A lower bound worked in full for CHSF, (4e, 4o)

The model geometry is planar Cs, with these bond lengths in Å: C–S 1.60; C–F 1.32; C–H 1.10. Angles: F–C–S 124°, H–C–S 126°. H is the Coulomb Hamiltonian of 4 electrons in the 4 natural orbitals of a ¹A′ CASSCF/cc-pVDZ solution, with 14 inner orbitals (12 a′, 2 a″) kept full.

Orbitals (Cs labels; main atomic weights):
1 (a′): σ(C–H); H 1s 43%, C 2p 37%
2 (a″): π(C–S); S 3p 60%, C 2p 38%
3 (a″): π*(C–S); C 2p 56%, S 3p 39%
4 (a′): σ*(C–H); H 1s 54%, C 2p 21%

With E_pq = Σ_σ a†_pσ a_qσ, and leaving out the constant energy of the nuclei and inner orbitals, H = Σ h_pq E_pq + ½ Σ (pq|rs)(E_pq E_rs − δ_qr E_ps). The integrals below, rounded to whole millihartrees (mEh), define this finite model, whose lower bounds say nothing about the continuum. Those not related to them by permutation symmetry are zero.
h₁₁ = −2096, h₂₂ = −1499, h₃₃ = −1362, h₄₄ = −1201, h₁₄ = 149, h₂₃ = −218
(11|11) = 711, (22|22) = 417, (33|33) = 449, (44|44) = 709, (11|22) = 332, (11|33) = 397, (11|44) = 682, (22|33) = 412, (22|44) = 331, (33|44) = 401
(12|12) = 13, (13|13) = 28, (14|14) = 171, (23|23) = 124, (24|24) = 10, (34|34) = 22
(11|14) = −26, (11|23) = 124, (12|13) = 19, (12|24) = −9, (12|34) = −14, (13|24) = −14, (13|34) = −22, (14|22) = −65, (14|23) = −44, (14|33) = −93, (14|44) = −15, (22|23) = 1, (23|33) = 47, (23|44) = 129, (24|34) = 14

Enclose its lowest singlet energy E by a trial state and a certificate short enough to check.

Energy bounds are rounded outwards (lower ones down, upper ones up), and floors on eigenvalues and the certificate's constant are rounded down. Gaps come from the printed energies.

The determinant Φ with occupations |2200⟩ has E₀ = 2h₁₁ + 2h₂₂ + (11|11) + (22|22) + 4(11|22) − 2(12|12) = −4760. These orthogonal functions have its spin:
E₃₂²Φ/2, with coupling to Φ (23|23) = 124, lies −2h₂₂ + 2h₃₃ − (22|22) + (33|33) − 4(11|22) + 4(11|33) + 2(12|12) − 2(13|13) = 536 above it
E₄₁²Φ/2, with coupling to Φ (14|14) = 171, lies −2h₁₁ + 2h₄₄ − (11|11) + (44|44) − 4(11|22) + 4(22|44) + 2(12|12) − 2(24|24) = 1790 above it
E₃₂E₄₁Φ, with squared norm 4 and coupling to Φ −2(13|24) + 4(14|23) = −148
E₃₁²E₄₂²Φ/4, with coupling to Φ 0
On Φ and these, H − E₀ has the lower triangle [0; 124, 536; 171, 0, 1790; −148, −148, −148, 5662; 0, 171, 124, −148, 2352]. The coefficients 1, −0.21, −0.09, 0.02, 0.02 give E ≤ −4760 − 47.663/1.0542 ≤ −4805.21. Full CI, which is numerically exact, gives E ≤ −4806.881, so the correlation energy E₀ − E is 46.881 mEh.

On 4 electrons, H is a sum over pairs of K = (h + h′)/3 + v, where h and h′ act on the pair's two electrons and v is their repulsion. A singlet has on average 3 singlet and 3 triplet pairs. Each costs at least K's lowest eigenvalue for its spin (the D condition). The normalized pair 11 has 2×(−2096)/3 + 711 = −686.3, and 12 has (−2096 − 1499)/3 + 332 ± 13. Here are K's blocks, as rounded lower triangles, each with a floor on its eigenvalues that was proved by exact elimination.
Singlet 11, 14, 22, 23, 33, 44: [−686.3; 33.5, −246.0; 13.0, −12.7, −582.3; 26.9, −28.0, −101.4, −417.7; 28.0, −31.1, 124.0, −36.3, −459.0; 171.0, 49.0, 10.0, 19.8, 22.0, −91.7] ≥ −737.5
Singlet 12, 13, 24, 34: [−853.3; 70.3, −727.7; −24.3, −58.0, −559.0; −58.0, −65.3, 70.3, −431.3] ≥ −886.6
Triplet 12, 13, 24, 34: [−879.3; 32.3, −783.7; 6.3, 30.0, −579.0; 30.0, 21.3, 42.3, −475.3] ≥ −890.6
Triplet 14: −588.0
Triplet 23: at least −665.7
So E ≥ −3×886.6 − 3×890.6 = −5331.6, a gap of 1119% of the correlation energy.

Holes give the Q condition. The full shell has the Fock elements F₁₁ = −2096 + 711 + 2×332 − 13 + 2×397 − 28 + 2×682 − 171 = 1225, F₂₂ = −1499 + 417 + 2×332 − 13 + 2×412 − 124 + 2×331 − 10 = 921, F₃₃ = −1362 + 449 + 2×397 − 28 + 2×412 − 124 + 2×401 − 22 = 1333, F₄₄ = −1201 + 709 + 2×682 − 171 + 2×331 − 10 + 2×401 − 22 = 2133, F₁₄ = −177 and F₂₃ = 303, and the energy tr(h + F) = −546. Its 4 holes have −F for h and the same repulsion, and form 3 singlet and 3 triplet pairs.
Singlet 11, 14, 22, 23, 33, 44: [−105.7; 46.7, −266.3; 13.0, −12.7, −197.0; 26.9, −28.0, −141.4, −215.3; 28.0, −31.1, 124.0, −76.4, −439.7; 171.0, 62.2, 10.0, 19.8, 22.0, −713.0] ≥ −764.4
Singlet 12, 13, 24, 34: [−370.3; 42.0, −427.7; −15.0, −58.0, −677.0; −58.0, −56.0, 42.0, −732.3] ≥ −761.6
Triplet 12, 13, 24, 34: [−396.3; 4.0, −483.7; −3.0, 30.0, −697.0; 30.0, 12.0, 14.0, −776.3] ≥ −781.3
Triplet 14: at least −608.4
Triplet 23: at least −463.4
So E ≥ −546 − 3×764.4 − 3×781.3 = −5183.1, a gap of 802%.

Subtracting squares first does better. Let γ_pq = ⟨E_pq⟩ and Γ_pq,rs = Σ_στ ⟨a†_pσ a†_qτ a_sτ a_rσ⟩ = Γ_qp,sr = Γ_rs,pq in a real state, so that ⟨H⟩ = Σ h_pq γ_pq + ½ Σ (pr|qs) Γ_pq,rs. ‖B‖² is ⟨B†B⟩ summed over any spin components, P†_pq = a†_p↑a†_q↓ + a†_q↑a†_p↓ (one term if p = q), and σ_pq = a†_p σ a_q with Pauli's matrices.
s₁ = ‖P†₂₂ − 0.5P†₂₃ + 0.22P†₃₃‖² = 1.5484 − 1.25γ₂₂ − 0.2984γ₃₃ + 1.22γ₂₃ + 0.5Γ₂₂,₂₂ + 0.25Γ₂₃,₂₃ + 0.25Γ₂₃,₃₂ + 0.0242Γ₃₃,₃₃ − Γ₂₂,₂₃ + 0.22Γ₂₂,₃₃ − 0.22Γ₂₃,₃₃
s₂ = ‖P†₁₁ + 0.1P†₂₃ + 0.1P†₄₄‖² = 1.03 − γ₁₁ − 0.01γ₂₂ − 0.01γ₃₃ − 0.01γ₄₄ + 0.5Γ₁₁,₁₁ + 0.01Γ₂₃,₂₃ + 0.01Γ₂₃,₃₂ + 0.005Γ₄₄,₄₄ + 0.2Γ₁₁,₂₃ + 0.1Γ₁₁,₄₄ + 0.02Γ₂₃,₄₄
s₃ = ‖P†₁₄ + 0.23P†₁₁‖² = 2.0529 − 1.0529γ₁₁ − γ₄₄ − 0.46γ₁₄ + 0.02645Γ₁₁,₁₁ + Γ₁₄,₁₄ + Γ₁₄,₄₁ + 0.46Γ₁₁,₁₄
s₄ = ‖E₁₃ + 0.3E₁₂ − 0.25E₄₃ − 0.23E₂₄‖² = 0.09γ₂₂ + 1.0625γ₃₃ + 0.0529γ₄₄ + 0.6γ₂₃ + 0.09Γ₁₂,₂₁ + Γ₁₃,₃₁ + 0.0529Γ₂₄,₄₂ + 0.0625Γ₃₄,₄₃ + 0.6Γ₁₂,₃₁ − 0.15Γ₁₃,₂₄ − 0.5Γ₁₃,₃₄ − 0.138Γ₁₄,₂₂ − 0.46Γ₁₄,₃₂ + 0.115Γ₂₃,₄₄
s₅ = ‖E₁₄ − 0.46E₂₃ − 0.17E₃₂ + 0.13E₄₁‖² = 0.0169γ₁₁ + 0.0289γ₂₂ + 0.2116γ₃₃ + γ₄₄ + 1.0169Γ₁₄,₄₁ + 0.2405Γ₂₃,₃₂ + 0.26Γ₁₁,₄₄ − 0.4596Γ₁₂,₄₃ − 0.9642Γ₁₃,₄₂ + 0.1564Γ₂₂,₃₃
s₆ = ‖σ₁₄ − 0.13σ₂₃ − 0.1σ₄₁ + 0.06σ₃₂‖² = 0.03γ₁₁ + 0.0108γ₂₂ + 0.0507γ₃₃ + 3γ₄₄ − 2.02Γ₁₄,₁₄ − 1.01Γ₁₄,₄₁ − 0.041Γ₂₃,₂₃ − 0.0205Γ₂₃,₃₂ + 0.6Γ₁₁,₄₄ − 0.292Γ₁₂,₃₄ − 0.146Γ₁₂,₄₃ + 0.544Γ₁₃,₂₄ + 0.272Γ₁₃,₄₂ + 0.0468Γ₂₂,₃₃
s₇ = ‖P†₂₂ + 0.67P†₁₁ + 0.27P†₃₃‖² = 1.5218 − 0.4489γ₁₁ − γ₂₂ − 0.0729γ₃₃ + 0.22445Γ₁₁,₁₁ + 0.5Γ₂₂,₂₂ + 0.03645Γ₃₃,₃₃ + 0.67Γ₁₁,₂₂ + 0.1809Γ₁₁,₃₃ + 0.27Γ₂₂,₃₃
s₈ = ‖E₁₂ + 0.94E₃₄ − 0.45E₂₁ − 0.44E₄₃‖² = 0.2025γ₁₁ + γ₂₂ + 0.1936γ₃₃ + 0.8836γ₄₄ + 1.2025Γ₁₂,₂₁ + 1.0772Γ₃₄,₄₃ − 0.9Γ₁₁,₂₂ − 1.726Γ₁₃,₂₄ + 2.276Γ₁₄,₂₃ − 0.8272Γ₃₃,₄₄
s₉ = ‖E₂₄ + 0.24E₃₄ − 0.24E₂₁‖² = 0.0576γ₁₁ + 1.0576γ₄₄ − 0.48γ₁₄ + 0.0576Γ₁₂,₂₁ + Γ₂₄,₄₂ + 0.0576Γ₃₄,₄₃ − 0.48Γ₁₂,₂₄ − 0.1152Γ₁₃,₂₄ + 0.48Γ₂₄,₄₃
s₁₀ = ‖E₁₄ − 0.11E₃₃ + 0.1E₄₁ − 0.06E₃₂‖² = 0.01γ₁₁ + 0.0036γ₂₂ + 0.0121γ₃₃ + γ₄₄ + 0.0132γ₂₃ + 1.01Γ₁₄,₄₁ + 0.0036Γ₂₃,₃₂ + 0.0121Γ₃₃,₃₃ + 0.2Γ₁₁,₄₄ − 0.12Γ₁₂,₄₃ − 0.012Γ₁₃,₄₂ − 0.242Γ₁₃,₄₃ + 0.0132Γ₂₃,₃₃

In ⟨H⟩ − 217.2s₁ − 211s₂ − 162.2s₃ − 62s₄ − 114s₅ − 92s₆ − 60.8s₇ − 35s₈ − 38s₉ − 165s₁₀, these coefficients change:
constant: −1.5484×217.2 − 1.03×211 − 2.0529×162.2 − 1.5218×60.8 ≥ −979.15
γ₁₁: −2096 + 211 + 1.0529×162.2 − 0.0169×114 − 0.03×92 + 0.4489×60.8 − 0.2025×35 − 0.0576×38 − 0.01×165 ≈ −1702.54
γ₂₂: −1499 + 1.25×217.2 + 0.01×211 − 0.09×62 − 0.0289×114 − 0.0108×92 + 60.8 − 35 − 0.0036×165 ≈ −1210.05
γ₃₃: −1362 + 0.2984×217.2 + 0.01×211 − 1.0625×62 − 0.2116×114 − 0.0507×92 + 0.0729×60.8 − 0.1936×35 − 0.0121×165 ≈ −1394.08
γ₄₄: −1201 + 0.01×211 + 162.2 − 0.0529×62 − 114 − 3×92 − 0.8836×35 − 1.0576×38 − 165 ≈ −1666.08
γ₁₄: 298 + 0.46×162.2 + 0.48×38 ≈ 390.85
γ₂₃: −436 − 1.22×217.2 − 0.6×62 − 0.0132×165 ≈ −740.36
Γ₁₁,₁₁: 355.5 − 0.5×211 − 0.02645×162.2 − 0.22445×60.8 ≈ 232.06
Γ₁₂,₂₁: 13 − 0.09×62 − 1.2025×35 − 0.0576×38 ≈ −36.86
Γ₁₃,₃₁: 28 − 62 = −34
Γ₁₄,₁₄: 682 − 162.2 + 2.02×92 = 705.64
Γ₁₄,₄₁: 171 − 162.2 − 1.0169×114 + 1.01×92 − 1.01×165 ≈ −180.86
Γ₂₂,₂₂: 208.5 − 0.5×217.2 − 0.5×60.8 = 69.5
Γ₂₃,₂₃: 412 − 0.25×217.2 − 0.01×211 + 0.041×92 ≈ 359.36
Γ₂₃,₃₂: 124 − 0.25×217.2 − 0.01×211 − 0.2405×114 + 0.0205×92 − 0.0036×165 ≈ 41.47
Γ₂₄,₄₂: 10 − 0.0529×62 − 38 ≈ −31.28
Γ₃₃,₃₃: 224.5 − 0.0242×217.2 − 0.03645×60.8 − 0.0121×165 ≈ 215.03
Γ₃₄,₄₃: 22 − 0.0625×62 − 1.0772×35 − 0.0576×38 ≈ −21.77
Γ₄₄,₄₄: 354.5 − 0.005×211 ≈ 353.45
Γ₁₁,₁₄: −52 − 0.46×162.2 ≈ −126.61
Γ₁₁,₂₂: 13 − 0.67×60.8 + 0.9×35 ≈ 3.76
Γ₁₁,₂₃: 38 − 0.2×211 = −4.2
Γ₁₁,₃₃: 28 − 0.1809×60.8 ≈ 17
Γ₁₁,₄₄: 171 − 0.1×211 − 0.26×114 − 0.6×92 − 0.2×165 = 32.06
Γ₁₂,₂₄: −18 + 0.48×38 = 0.24
Γ₁₂,₃₁: 38 − 0.6×62 = 0.8
Γ₁₂,₃₄: −28 + 0.292×92 ≈ −1.14
Γ₁₂,₄₃: −88 + 0.4596×114 + 0.146×92 + 0.12×165 ≈ −2.37
Γ₁₃,₂₄: −28 + 0.15×62 − 0.544×92 + 1.726×35 + 0.1152×38 ≈ −3.96
Γ₁₃,₃₄: −44 + 0.5×62 = −13
Γ₁₃,₄₂: −88 + 0.9642×114 − 0.272×92 + 0.012×165 ≈ −1.13
Γ₁₃,₄₃: −186 + 0.242×165 = −146.07
Γ₁₄,₂₂: −18 + 0.138×62 ≈ −9.44
Γ₁₄,₂₃: −28 − 2.276×35 = −107.66
Γ₁₄,₃₂: −28 + 0.46×62 = 0.52
Γ₂₂,₂₃: 2 + 217.2 = 219.2
Γ₂₂,₃₃: 124 − 0.22×217.2 − 0.1564×114 − 0.0468×92 − 0.27×60.8 ≈ 37.66
Γ₂₃,₃₃: 94 + 0.22×217.2 − 0.0132×165 ≈ 139.61
Γ₂₃,₄₄: 28 − 0.02×211 − 0.115×62 = 16.65
Γ₂₄,₄₃: 28 − 0.48×38 = 9.76
Γ₃₃,₄₄: 22 + 0.8272×35 ≈ 50.95
Sharing each, unrounded, among its equal moments gives new integrals, and a new K.
Singlet 11, 14, 22, 23, 33, 44: [−670.90; 2.60, −598.09; 3.76, −6.68, −667.70; −2.97, −53.57, −19.51, −467.22; 17.00, −31.11, 37.66, −75.79, −499.32; 32.06, 70.91, 10.00, 11.77, 50.95, −403.83] ≥ −675.92
Singlet 12, 13, 24, 34: [−675.72; 1.01, −669.21; 0.26, −2.54, −658.99; −1.75, −14.39, 10.49, −640.82] ≥ −675.92
Triplet 12, 13, 24, 34: [−602.01; 0.21, −601.21; −0.02, −1.42, −596.43; 0.62, 1.39, 0.73, −597.29] ≥ −602.10
Triplet 14, 23: [−236.38; −54.09, −550.15] ≥ −559.22
So E ≥ −979.15 − 3×675.92 − 3×602.10 = −4813.21, a gap of 14%, and with the short trial state −4813.21 ≤ E ≤ −4805.21.

What each square buys, with the weights optimized afresh each time:
square | E ≥ with those up to it | E ≥ with all but it
s₁ | −5047 | −4956.3
s₂ | −4990.6 | −4945.5
s₃ | −4878.7 | −4907.9
s₄ | −4870.2 | −4844.9
s₅ | −4860.2 | −4844.9
s₆ | −4851.9 | −4835.8
s₇ | −4846.2 | −4849.8
s₈ | −4822.8 | −4843.9
s₉ | −4820.0 | −4820.8
s₁₀ | −4813.0 | −4820.0

A semidefinite program over all squares of aa, a†a† and a†a (DQG) certifies −4808.831 (a gap of 4.2%, in 0.03 s). Adding T1 and T2′, the sums of two squares of cubic operators whose three-electron terms cancel, gives −4806.884 (a gap of 0.0064%, in 0.07 s).